Order of two Bloch levels at K in a hexagonal lattice with space group P6mm

A particle in the infinite continuum has H = −∇² + V, with

V = C₁ − 0.8 C₂
C₁ = sin z
C₂ = [cos x + cos y + cos(x − y)] cos z

The coordinates are the phases bᵢ·r of the cell's reciprocal basis, so ∇² = ∂x² + ∂x∂y + ∂y² + 1.5∂z², with energies in units of ħ²b₁²/2m. Reciprocal vectors G = (h, j, l) have integer entries, and |G|² = h² + hj + j² + 1.5l².

At Bloch vectors ±k, with k = (1/3, 1/3, 0), sector A is odd under (x, y, z) → (−x, −x + y, z) and (−x, −y, z). Sector B is even under (−x, −x + y, z), and odd under (−x + y, y, z). Bound their lowest levels, E_A and E_B, and Δ = E_B − E_A.

Bounds are rounded outwards (lower ones down, upper ones up), and each term in a sum's upper bound is rounded up. Percentages, and bounds on Δ for this V, come from the printed numbers.

Term by term V ≥ −(1×1 + 0.8×3) = −3.4, and subdividing the cell proves V ≥ v = −2.61.

Sector A has symmetrized waves of kinetic energy 1/3, 4/3, 11/6, …, of which six are needed.

function | kinetic energy t | mean square
f₁ = sin(2x/3 − y/3) + sin(x/3 + y/3) | 1/3 | 1
f₂ = sin(2x/3 − y/3) sin z + sin(x/3 + y/3) sin z | 11/6 | 1/2
f₃ = sin(2x/3 − y/3) cos z + sin(x/3 + y/3) cos z | 11/6 | 1/2
f₄ = sin(4x/3 − 2y/3) cos z + sin(2x/3 + 2y/3) cos z | 17/6 | 1/2
f₅ = sin(5x/3 − y/3) cos z + sin(4x/3 + y/3) cos z | 23/6 | 1/2
f₆ = sin(5x/3 − 4y/3) cos z + sin(x/3 + 4y/3) cos z | 23/6 | 1/2

C₁f₁ = f₂
C₂f₁ = −(1/2) f₃ + (1/2) f₄ + (1/2) f₅ + (1/2) f₆
Vf₁ = f₂ + 0.4 f₃ − 0.4 f₄ − 0.4 f₅ − 0.4 f₆

So f₁ has energy θ = 1/3, and squared couplings (after normalization) w₂ = 1²/2 = 0.5, w₃ = 0.4²/2 = 0.08, w₄ = 0.4²/2 = 0.08, w₅ = 0.4²/2 = 0.08 and w₆ = 0.4²/2 = 0.08. W = V − v is nonnegative with mean 2.61 in f₁, so Cauchy–Schwarz gives W ≥ |Wf₁⟩⟨Wf₁|/⟨f₁, Wf₁⟩ (Aronszajn). This rank-one term lifts the lowest level of −∇² + v from −683/300 to at least E, for any E between that and the next level, −383/300, at which Σ w/(t + v − E) ≤ 2.61²/(E + 683/300) − 2.61. At E = −1.28 the left side is 0.58/(151/300) + 0.08/(451/300) + 0.16/(751/300) ≤ 1.153 + 0.054 + 0.064 = 1.271 and the right is at least 4.224, so E_A ≥ −1.28. V averages 0 in f₂, so f₁ + u f₂ has energy (1/3 + u + (11/12) u²)/(1 + 0.5 u²), and u = −0.56 gives E_A ≤ 0.06.

Sector B starts at t = 1/3, 4/3, 11/6, …, of which five are needed.

function | t | mean square
g₁ = sin(2x/3 − y/3) − sin(x/3 − 2y/3) − sin(x/3 + y/3) | 1/3 | 3/2
g₂ = [sin(2x/3 − y/3) − sin(x/3 − 2y/3) − sin(x/3 + y/3)] sin z | 11/6 | 3/4
g₃ = [sin(2x/3 − y/3) − sin(x/3 − 2y/3) − sin(x/3 + y/3)] cos z | 11/6 | 3/4
g₄ = [sin(4x/3 − 2y/3) − sin(2x/3 − 4y/3) − sin(2x/3 + 2y/3)] cos z | 17/6 | 3/4
g₅ = [sin(5x/3 − 4y/3) + sin(5x/3 − y/3) − sin(4x/3 − 5y/3) − sin(4x/3 + y/3) − sin(x/3 − 5y/3) − sin(x/3 + 4y/3)] cos z | 23/6 | 3/2

C₁g₁ = g₂
C₂g₁ = g₃ − g₄ + (1/2) g₅
Vg₁ = g₂ − 0.8 g₃ + 0.8 g₄ − 0.4 g₅

Here θ = 1/3, and w₂ = 1²/2 = 0.5, w₃ = 0.8²/2 = 0.32, w₄ = 0.8²/2 = 0.32 and w₅ = 0.4² = 0.16. Now W has mean 2.61, and E = −1.28 lies between −683/300 and −383/300. The sum is 0.82/(151/300) + 0.32/(451/300) + 0.16/(751/300) ≤ 1.630 + 0.213 + 0.064 = 1.907, against 2.61²/(299/300) − 2.61 ≥ 4.224, so E_B ≥ −1.28. V averages 0 in g₂, so g₁ + u g₂ has energy (1/3 + u + (11/12) u²)/(1 + 0.5 u²), and u = −0.56 gives E_B ≤ 0.06.

So far −1.34 ≤ Δ ≤ 1.34, which leaves the order open. Now let P project on a sector's n functions of least kinetic energy, listed above or not. Ritz's upper bound ignores the rest. Schur's lower bound keeps the couplings to them, but lowers V to −2.61 among them. Aronszajn's lowers W = V + 2.61 ≥ 0 to WP(PWP)⁻¹PW, and also bounds the second level, which Temple's inequality needs.

sector | n | Ritz (upper) | Schur | Aronszajn | Temple | (upper − best lower)/splitting | time
A | 1 | 0.34 | −1.28 | −1.28 | no bound | 699% | 5 ms
A | 4 | 0.02 | −0.38 | −0.31 | no bound | 142% | 5 ms
A | 9 | −0.01 | −0.13 | −0.12 | −0.30 | 47% | 4 ms
A | 25 | −0.046 | −0.062 | −0.062 | −0.123 | 6.9% | 7 ms
A | 61 | −0.05598 | −0.05617 | −0.05616 | −0.05788 | 0.078% | 15 ms
A | 144 | −0.0561231 | −0.0561269 | −0.0561269 | −0.0561917 | 0.0016% | 48 ms
B | 1 | 0.34 | −1.36 | −1.28 | no bound | 699% | 6 ms
B | 4 | −0.10 | −0.61 | −0.52 | no bound | 181% | 5 ms
B | 9 | −0.255 | −0.308 | −0.301 | −0.478 | 20% | 6 ms
B | 20 | −0.2810 | −0.2906 | −0.2899 | −0.3393 | 3.8% | 7 ms
B | 44 | −0.28770 | −0.28793 | −0.28792 | −0.29050 | 0.095% | 10 ms
B | 97 | −0.2878878 | −0.2878889 | −0.2878889 | −0.2879115 | 0.00047% | 23 ms

Hence −0.2317658 ≤ Δ ≤ −0.2317609, and B is lower. Among all the levels at this k (uncertified), E_A is shared by bands 2 and 3 and E_B is band 1.

First-order perturbation theory gives Δ = 0, missing the splitting. Second order gives 1/3 − 0.58/1.5 − 0.08/2.5 − 0.16/3.5 ≈ −0.131 for A, which is provably too low, by about 32% of |Δ|. For B it gives 1/3 − 0.82/1.5 − 0.32/2.5 − 0.16/3.5 ≈ −0.387, which is provably too low, by about 43% of |Δ|.

By Hellmann–Feynman, ⟨C⟩ is a level's slope in that term's amplitude. Every term has mean 0 in f₁ and g₁. The means in the converged states are uncertified, and the last column is proved.

term | mean in state A | in state B | Δ without the term
C₁ | −0.47 | −0.39 | [−0.285, −0.284]
C₂ | 0.26 | 0.89 | [−0.000001, 0.000001]